Bounds on Li₂H₂⁶⁺ (60° rhombus, R = 2 bohr) carried over from other molecules

Two electrons move in the continuum around fixed nuclei: Li(1), H(1), Li(2) and H(2) go round a rhombus of side R, whose angle at Li(1) is 60°, where R = 2. In atomic units Ĥ = h₁ + h₂ + 1/r₁₂, with h = −∇²/2 − 3/r_Li(1) − 1/r_H(1) − 3/r_Li(2) − 1/r_H(2). Energies omit the nuclear repulsion, 1/2 + 4·3/2 + 9/3.464 ≈ 9.098. The point group is D2h, with Li(1) at (1.73, 0, 0), H(1) at (0, 1.00, 0), Li(2) at (−1.73, 0, 0) and H(2) at (0, −1.00, 0). How well do certified results for other charges and sizes bound the energy E of its lowest singlet and triplet, with no new integral?

Bounds are rounded outwards (lower ones down, upper ones up), with L/κ and its weighted sum rounded down and the cost of missing charge up. Percentages come from the printed numbers.

Let another molecule have the certified lower bound L, and fit on some of these centres when enlarged κ times. Scaling gives κT − ΣZ/r + 1/r₁₂ ≥ L/κ with its charges Z, where T is the kinetic energy. Averaging over equivalent placings shares those charges out. From a library of solved molecules of comparable charge and size, a linear program picks some, with weights w that use no more repulsion than Ĥ has (Σw ≤ 1), and leave a share t = 1 − Σwκ ≥ 0 of T. If charges totalling z are missing once w is rounded down, they and tT are bounded like a hydrogenic atom, which costs z²/t for singlets and 5z²/(8t) for triplets. Then E is at least Σ wL/κ less that cost. Each row names a molecule, its charges and the centres that it is put on, and κ is the first two centres' distance here over that in the molecule (rounded up if irrational). The linear program is run with molecules of up to two, three and then four centres, and a run is left out if it closes under a tenth of the remaining gap to the direct upper bound below.

singlets of diatomics | L | κ | Z at Li(1) | Z at H(1) | L/κ | w
Be₂⁶⁺ (4, 4) on Li(1), H(1) | −18.805 | 2/2.5 = 0.8 | 2 | 2 | −23.507 | 0.024
Be₂⁶⁺ (4, 4) on Li(1), Li(2) | −18.805 | 3.464102/2.5 ≈ 1.38565 | 4 | 0 | −13.572 | 0.341
BLi⁶⁺ (5, 3) on Li(1), H(1) | −24.434 | 2/2.5 = 0.8 | 2.5 | 1.5 | −30.543 | 0.633
weighted sum |  | 0.99810665 | 2.9945 | 0.9975 | −24.5260 | 0.998

With z = 2·0.0055 + 2·0.0025 and t = 0.00189335, E ≥ −24.5260 − 0.1353 = −24.6613.

singlets of up to three centres | L | κ | Z at Li(1) | Z at H(1) | L/κ | w
Li₂H⁵⁺ (3, 1, 3) on Li(1), H(1), Li(2) | −11.454 | 2/2 = 1 | 3 | 0.5 | −11.454 | 5/14
Be₂H⁷⁺ (4, 1, 4) on Li(1), H(1), Li(2) | −20.043 | 2/1.5 = 4/3 | 4 | 0.5 | −15.033 | 3/14
BLi⁶⁺ (5, 3) on Li(1), H(1) | −24.434 | 2/2.5 = 0.8 | 2.5 | 1.5 | −30.543 | 5/14
B₂⁸⁺ (5, 5) on Li(1), H(1) | −29.508 | 2/2 = 1 | 2.5 | 2.5 | −29.508 | 1/14
weighted sum |  | 1 | 3 | 1 | −20.3280 | 1

No charge is missing, so E ≥ −20.3280. From above, the library's best singlet trial function for this shape, that of He₂H₂⁴⁺ (2, 1, 2, 1) on Li(1), H(1), Li(2), H(2), with κ = 0.8, has T ≤ 3.845, 1/r₁₂ ≤ 0.249 and Σ1/r ≥ 2.184 at Li(1)/Li(2) and 0.844 at H(1)/H(2), so E ≤ 3.845/0.8² + (0.249 − 6·2.184 − 2·0.844)/0.8 ≤ −12.170.

triplets of diatomics | L | κ | Z at Li(1) | Z at H(1) | L/κ | w
Be₂⁶⁺ (4, 4) on Li(1), H(1) | −18.805 | 2/2.5 = 0.8 | 2 | 2 | −23.507 | 0.024
Be₂⁶⁺ (4, 4) on Li(1), Li(2) | −18.805 | 3.464102/2.5 ≈ 1.38565 | 4 | 0 | −13.572 | 0.341
BLi⁶⁺ (5, 3) on Li(1), H(1) | −19.815 | 2/2.5 = 0.8 | 2.5 | 1.5 | −24.769 | 0.633
weighted sum |  | 0.99810665 | 2.9945 | 0.9975 | −20.8710 | 0.998

With z = 2·0.0055 + 2·0.0025 and t = 0.00189335, E ≥ −20.8710 − 0.0846 = −20.9556.

triplets of up to three centres | L | κ | Z at Li(1) | Z at H(1) | L/κ | w
Li₂H⁵⁺ (3, 1, 3) on Li(1), H(1), Li(2) | −11.454 | 2/2 = 1 | 3 | 0.5 | −11.454 | 7/19
Be₂H⁷⁺ (4, 1, 4) on Li(1), H(1), Li(2) | −20.043 | 2/1.5 = 4/3 | 4 | 0.5 | −15.033 | 3/19
Be₃¹⁰⁺ (4, 4, 4) on Li(1), H(1), Li(2) | −26.903 | 2/1.25 = 1.6 | 4 | 2 | −16.815 | 1/19
BLi⁶⁺ (5, 3) on Li(1), H(1) | −19.815 | 2/2.5 = 0.8 | 2.5 | 1.5 | −24.769 | 8/19
weighted sum |  | 1 | 3 | 1 | −17.9076 | 1

No charge is missing, so E ≥ −17.9076. From above, the library's best triplet trial function for this shape, that of He₂H₂⁴⁺ (2, 1, 2, 1) on Li(1), H(1), Li(2), H(2), with κ = 0.8, has T ≤ 3.866, 1/r₁₂ ≤ 0.247 and Σ1/r ≥ 2.190 at Li(1)/Li(2) and 0.842 at H(1)/H(2), so E ≤ 3.866/0.8² + (0.247 − 6·2.190 − 2·0.842)/0.8 ≤ −12.180.

Solving this system directly shows the losses. In brackets is each bound's distance from the direct upper bound, relative to the ionization energy (the ion's ground energy, from a separate trial function, less this level's upper bound: −6.386 + 12.466 = 6.080 for ¹Ag, −6.386 + 12.466 = 6.080 for ³B₃u):

spin | direct enclosure | direct, without electron repulsion | carried lower bounds | carried upper bound
singlet | [−12.4663412, −12.4663286] | −12.788 (5.3%) | −24.6613 (201%), −20.3280 (129%) | −12.170 (4.9%)
triplet | [−12.46623960, −12.46623265] | −12.778 (5.1%) | −20.9556 (140%), −17.9076 (89%) | −12.180 (4.7%)